Bound states of a network with nine attractive vertices and three leads

The wires are EH, FG, HJ, HK, IK of length 1; AB, AC, BC, BE, CD, DF, DJ, EG, HI of length 2. Half-infinite leads start at B, F and I. A continuous ψ has the energy ∫ψ′² + Σαψ(vertex)², with α = −2 at A, B, D, E, F, G, H, J and K; α = 0 at C and I. Count the levels λ = −κ² below the continuum, and bound them.

Bounds on λ and κ are rounded outwards (lower ones down, upper ones up), and for the supersolution κ coth κℓ is rounded down and κ/sinh κℓ up. Percentages and factors come from the printed bounds, and are rounded up.

For given vertex values, named after the vertices, the least energy is approached with ψ linear on the wires and nearly constant on the leads:

−A² − B²/2 + 3C²/2 − D²/2 − F²/2 − G²/2 + 3H²/2 + 3I²/2 − J²/2 − AB − AC − BC − BE − CD − DF − DJ − EG − 2EH − 2FG − HI − 2HJ − 2HK − 2IK
= −(A + B/2 + C/2)² − (1/4)(B + C + 2E)² + 2(C − D/4 + E/4)² − (1/2)(F + D + 2G)² + (3/2)(G + 2D/3 − E/3)² − (19/24)(D − 11E/19 + 12J/19)² + (37/38)(E − 38H/37 − 11J/37)² − (10/37)(J + 24H/5)² + (67/10)(H − 5I/67 − 10K/67)² + (98/67)(I − 36K/49)² − (46/49)K².

With six negative squares, there are exactly six negative levels.

Cutting every wire at its midpoint lowers all levels, and forcing ψ = 0 at a vertex's neighbours raises the lowest. Either way, each attractive vertex is left at the centre of a star, whose κ solves one equation.

vertex | cut star | pinned star
A | κ[2 tanh(κ)] = 2, κ ≤ 1.2 | κ[2 coth(2κ)] = 2, κ ≥ 0.957
B | κ[1 + 3 tanh(κ)] = 2, κ ≤ 0.708 | κ[1 + 3 coth(2κ)] = 2, κ ≥ 0.311
D | κ[3 tanh(κ)] = 2, κ ≤ 0.92 | κ[3 coth(2κ)] = 2, κ ≥ 0.517
E | κ[tanh(κ/2) + 2 tanh(κ)] = 2, κ ≤ 1.005 | unbound: Σ1/ℓ = 2 ≥ 2
F | κ[1 + tanh(κ/2) + tanh(κ)] = 2, κ ≤ 0.926 | κ[1 + coth(κ) + coth(2κ)] = 2, κ ≥ 0.368
G, J | κ[tanh(κ/2) + tanh(κ)] = 2, κ ≤ 1.362 | κ[coth(κ) + coth(2κ)] = 2, κ ≥ 0.742
H | κ[3 tanh(κ/2) + tanh(κ)] = 2, κ ≤ 0.961 | unbound: Σ1/ℓ = 7/2 ≥ 2
K | κ[2 tanh(κ/2)] = 2, κ ≤ 1.544 | unbound: Σ1/ℓ = 2 ≥ 2

So −2.39 ≤ λ₁ ≤ −0.915.

For given vertex values, the least energy plus κ²∫ψ² is a quadratic form. Its matrix Q has the diagonal α + κ×(leads) + Σκ coth κℓ and the off-diagonals −κ/sinh κℓ. At κ = 1.13, (κ coth κℓ, κ/sinh κℓ) is (1.393, 0.816) for ℓ = 1; (1.154, 0.239) for ℓ = 2. Rounded down and applied to (4, 3, 2, 13, 21, 27, 50, 27, 11, 46, 40), Q gives

A: 0.308×4 − 0.239×(3 + 2) = 0.037
B: 2.592×3 − 0.239×(4 + 2 + 21) = 1.323
C: 3.462×2 − 0.239×(4 + 3 + 13) = 2.144
D: 1.462×13 − 0.239×(2 + 27 + 46) = 1.081
E: 1.701×21 − 0.239×(3 + 50) − 0.816×27 = 1.022
F: 1.677×27 − 0.239×13 − 0.816×50 = 1.372
G: 0.547×50 − 0.239×21 − 0.816×27 = 0.299
H: 3.333×27 − 0.816×(21 + 46 + 40) − 0.239×11 = 0.05
I: 3.677×11 − 0.239×27 − 0.816×40 = 1.354
J: 0.547×46 − 0.239×13 − 0.816×27 = 0.023
K: 0.786×40 − 0.816×(27 + 11) = 0.432

Such a positive vector with no negative row (a supersolution) makes Q positive semidefinite, so λ₁ ≥ −1.2769. In general Q has one negative pivot for each level below −κ². Take the pivots from A to K.

At κ = 1.123 they are 0.297, 2.37, 3.17, 1.43, 1.66, 1.62, 0.090, 2.76, 3.64, 0.231, 0.0074, and at 1.122 the negative one is K's −0.0040, so −1.2612 ≤ λ₁ ≤ −1.2588.
At κ = 1.068 they are 0.196, 2.03, 2.79, 1.27, 1.52, 1.47, −0.063, 3.02, 3.50, 0.217, 0.0048, and at 1.067 the negative ones are G's −0.066 and K's −0.0080, so −1.1407 ≤ λ₂ ≤ −1.1384.
At κ = 0.997 they are 0.069, 0.997, 0.090, 0.249, −5.95, 1.33, −0.113, 3.27, 3.32, 0.243, 0.027, and at 0.996 the negative ones are C's −0.11, G's −0.23 and K's −1.3, so −0.9941 ≤ λ₃ ≤ −0.9920.
At κ = 0.806 they are −0.254, 1.87, 3.05, 0.582, 0.893, 0.694, −1.21, 1.68, 2.82, −0.532, 0.0034, and at 0.805 the negative ones are A's −0.26, G's −1.2, J's −0.54 and K's −0.00065, so −0.6497 ≤ λ₄ ≤ −0.6480.
At κ = 0.533 they are −0.647, 0.830, 2.27, −0.047, 0.238, 3.93, −1.10, 0.336, 1.79, −17.9, 0.0037, and at 0.532 the negative ones are A's −0.65, D's −0.049, G's −1.1, J's −20 and K's −0.0019, so −0.2841 ≤ λ₅ ≤ −0.2830.
At κ = 0.335 they are −0.855, 0.305, 1.82, −0.400, −0.564, 0.500, −2.26, 3.43, 1.88, −0.082, 0.033, and at 0.334 the negative ones are A's −0.86, D's −0.40, E's −0.57, G's −2.3, J's −0.089 and K's −0.014, so −0.11223 ≤ λ₆ ≤ −0.11155.

Against those upper bounds, κ² of the deepest cut stars overstates the binding energies by at most 90%, 63%, 88%, a factor of 2.3, a factor of 3.6 and a factor of 8.3, and the supersolution, with κ set just above the numerical ground state's, overstates the first by at most 1.5%.

With R the inverse of the zero-energy form's matrix, changing one α by −1/Rᵥᵥ makes that form singular, and a level passes through zero.

vertex | α | Rᵥᵥ | the count becomes
A | −2 | −59/46 | 5 for α ≥ −72/59 ≈ −1.22
B | −2 | −1/2 | 5 for α ≥ 0
C | 0 | 17/46 | 7 for α < −46/17 ≈ −2.71
D | −2 | −39/46 | 5 for α ≥ −32/39 ≈ −0.821
E | −2 | 33/46 | 7 for α < −112/33 ≈ −3.39
F | −2 | 21/46 | 7 for α < −88/21 ≈ −4.19
G | −2 | −3/46 | 5 for α ≥ 40/3
H | −2 | 5/46 | 7 for α < −56/5
I | 0 | 5/46 | 7 for α < −46/5
J | −2 | −55/46 | 5 for α ≥ −64/55 ≈ −1.16
K | −2 | −49/46 | 5 for α ≥ −52/49 ≈ −1.06